Bounds on the magnetization curve of the spin-1/2 Heisenberg antiferromagnet on a bond-depleted body-centred cubic lattice, J = (1, 1, 1/4)

Spins 1/2 sit on an infinite body-centred cubic lattice with 1/8 of its bonds removed. Its 3D cell has four sites (A1, A2, B1, B2), and A2(−1,0,0) is A2 shifted by (−1,0,0) cells. Each cell's 14 bonds form three symmetry classes:
class 1, J₁ = 1: A1–A2, A1–A2(−1,0,0), A1–A2(0,1,0), A1–A2(−1,1,0) (making sheets)
class 2, J₂ = 1: B1–B2, B1–B2(1,0,0) (making chains)
class 3, J₃ = 1/4: A1–B1, A1–B1(−1,0,0), A1–B2(0,0,−1), A1–B2(1,0,−1), A2–B1(0,−1,−1), A2–B1(1,−1,−1), A2–B2, A2–B2(1,0,0) (making sheets)
H = Σ J Sᵢ·Sⱼ − h Σ Sᶻᵢ counts each bond once, with ħ = 1. Bound the ground-state energy per site e at every h ≥ 0, and the field h* at which all spins become polarized.

Decimal bounds and ranges are rounded outwards (lower ends down, upper ends up). Gaps come from the rounded bounds.

Let c₁, c₂, c₃ be the mean of ⟨S·S⟩ over each class, and m that of ⟨Sᶻ⟩, which by site letter is m = (1/2)m(A) + (1/2)m(B). Then e = c₁ + (1/2)c₂ + (1/2)c₃ − hm. A piece with total spin T has Tᶻ ≤ T, so any rising line under its levels, plotted against T, is an operator inequality in Tᶻ. Averaged over the piece's symmetry copies, it holds for these means in any state. S₁, S₂, … are a piece's spins as listed, and a sum of spins shares its letter with its quantum number.

The bond A1–A2 has levels −3/4, 1/4 at T = 0, 1, so c₁ ≥ max[−3/4, 2m(A) − 3/4].
The bond B1–B2 likewise gives c₂ ≥ max[−3/4, 2m(B) − 3/4].
The bond A1–B1 likewise gives c₃ ≥ max[−3/4, m(A) + m(B) − 3/4].
(a) On the complete bipartite graph of 2 + 3 sites {A1, A1(1,0,0), A2, B1, A2(0,1,0)}, K = S₁+S₂, L = S₃+S₄+S₅ and T = K+L give K·L = (1/2)T(T+1) − (1/2)L(L+1) − (1/2)K(K+1). Its lowest level for each T is −5/2, −1, 3/2 at T = 1/2, 3/2, 5/2, and Tᶻ averages to 4m(A) + m(B). So
  4c₁ + 2c₃ ≥ max[−5/2, 6m(A) + (3/2)m(B) − 13/4, 10m(A) + (5/2)m(B) − 19/4].
(b) On the two-arm star {B1, B2, B2(1,0,0)}, K = S₂+S₃ and T = S₁+K give S₁·K = (1/2)T(T+1) − (1/2)K(K+1) − 3/8. Its lowest level for each T is −1, 1/2 at T = 1/2, 3/2, and Tᶻ averages to 3m(B). So
  2c₂ ≥ max[−1, (9/2)m(B) − 7/4].
(c) On the four-arm star {A1, B1, B1(−1,0,0), B2(0,0,−1), B2(1,0,−1)}, K = S₂+S₃+S₄+S₅ and T = S₁+K give S₁·K = (1/2)T(T+1) − (1/2)K(K+1) − 3/8. Its lowest level for each T is −1, −3/2, 1 at T = 1/2, 3/2, 5/2, and Tᶻ averages to m(A) + 4m(B). So
  4c₃ ≥ max[−3/2, (5/2)m(A) + 10m(B) − 21/4].
(d) The four-arm star {A1, A2, A2(−1,0,0), A2(0,1,0), A2(−1,1,0)} has the levels of (c), and Tᶻ averages to 5m(A). So
  4c₁ ≥ max[−3/2, (25/2)m(A) − 21/4].

Minimizing e under these, with c₁ ≤ 1/4, c₂ ≤ 1/4, c₃ ≤ 1/4, |m(A)| ≤ 1/2 and |m(B)| ≤ 1/2, gives a broken line:
h | optimal c₁, c₂, c₃ | optimal m(A), m(B) | e ≥
0 to 8/3 | −3/8, −1/2, −3/8 | 13/96, 1/8 | −13/16 − (25/192)h
8/3 to 25/9 | −3/8, −7/36, −3/8 | 7/72, 5/18 | −95/144 − (3/16)h
25/9 to 377/132 | −3/8, 7/124, −29/124 | 7/62, 25/62 | −115/248 − (8/31)h
377/132 to 3 | −3/8, 1/4, 1/19 | 7/38, 1/2 | −17/76 − (13/38)h
3 to 37/8 | −19/52, 1/4, 3/52 | 5/26, 1/2 | −11/52 − (9/26)h
above 37/8 | 1/4, 1/4, 1/4 | 1/2, 1/2 | 1/2 − (1/2)h
As e is concave in h, and its slope is at least −1/2, only the corners need proof, each by a positive combination of the inequalities. For example:
  h = 0: e = (1/2)c₂ + (1/2)c₃ + c₁ ≥ −1/4 − 3/16 − 3/8 = −13/16
  h = 377/132: e = (1/2)(c₂ − 2m(B)) + (31/264)(8c₁ + 4c₃ − 12m(A) − 3m(B)) + (1/264)(8c₃ − 5m(A) − 20m(B)) + (2/33)c₁ ≥ −3/8 − 403/528 − 7/176 − 1/44 = −317/264
  h = 37/8: e = (1/16)(−m(B)) + (c₁ − 2m(A)) + (1/2)(c₂ − 2m(B)) + (1/16)(8c₃ − 5m(A) − 20m(B)) ≥ −1/32 − 3/4 − 3/8 − 21/32 = −29/16

Trial states give upper bounds. In the cone state the spins have azimuth 0° at A1, 180° at A2, 180° at B1, 0° at B2, advancing by 0°, 0° and 180° per cell along the axes, and one polar angle θ. So e ≤ −(1/2) sin²θ + (1/2) cos²θ − (1/2)h cos θ, which is least at cos θ = (1/4)h, up to 1.
State 1 has all spins up: c₁ = 1/4, c₂ = 1/4, c₃ = 1/4 and m = 1/2, so e ≤ 1/2 − (1/2)h.

The pieces are added one at a time below. Gaps are relative to 0.500, the size of the trial energy at h = 0. The last column is what the inequalities allow once e is at most the trial energy, before that is rounded.
h | e ≥ from bonds | with (a) | with (b) | with (c) | with (d) | e ≤ | gap | m over its saturated value
0 | −1.500 | −1.000 | −0.875 | −0.875 | −0.813 | −0.500 (cone) | 63% | ≤ 0.49
1 | −1.500 | −1.063 | −0.985 | −0.985 | −0.943 | −0.562 (cone) | 76% | ≤ 0.69
2 | −1.500 | −1.125 | −1.094 | −1.094 | −1.073 | −0.750 (cone) | 65% | ≤ 0.81
3 | −1.500 | −1.250 | −1.250 | −1.250 | −1.250 | −1.062 (cone) | 38% | 0.16 to 0.93
4 | −1.750 | −1.625 | −1.625 | −1.597 | −1.597 | −1.500 (state 1) | 19% | 0.52 to 1.00

Above h = 37/8 the lower bound equals the polarized state's energy, so h* ≤ 37/8. The cone is lower than that state up to h = 4. Small tilts εu, with u = 4, −4, −1, 1 on A1, A2, B1, B2 and reversed with each step along the third axis, do better. As Σ(uᵢ − uⱼ)² is 256, 8 and 200 by class, they change a cell's energy by ε²/2 times hΣSᵢuᵢ² − ΣJSᵢSⱼ(uᵢ − uⱼ)² = 17h − 157/2, which is negative for h < 157/34. So 4.617 ≤ h* ≤ 4.625.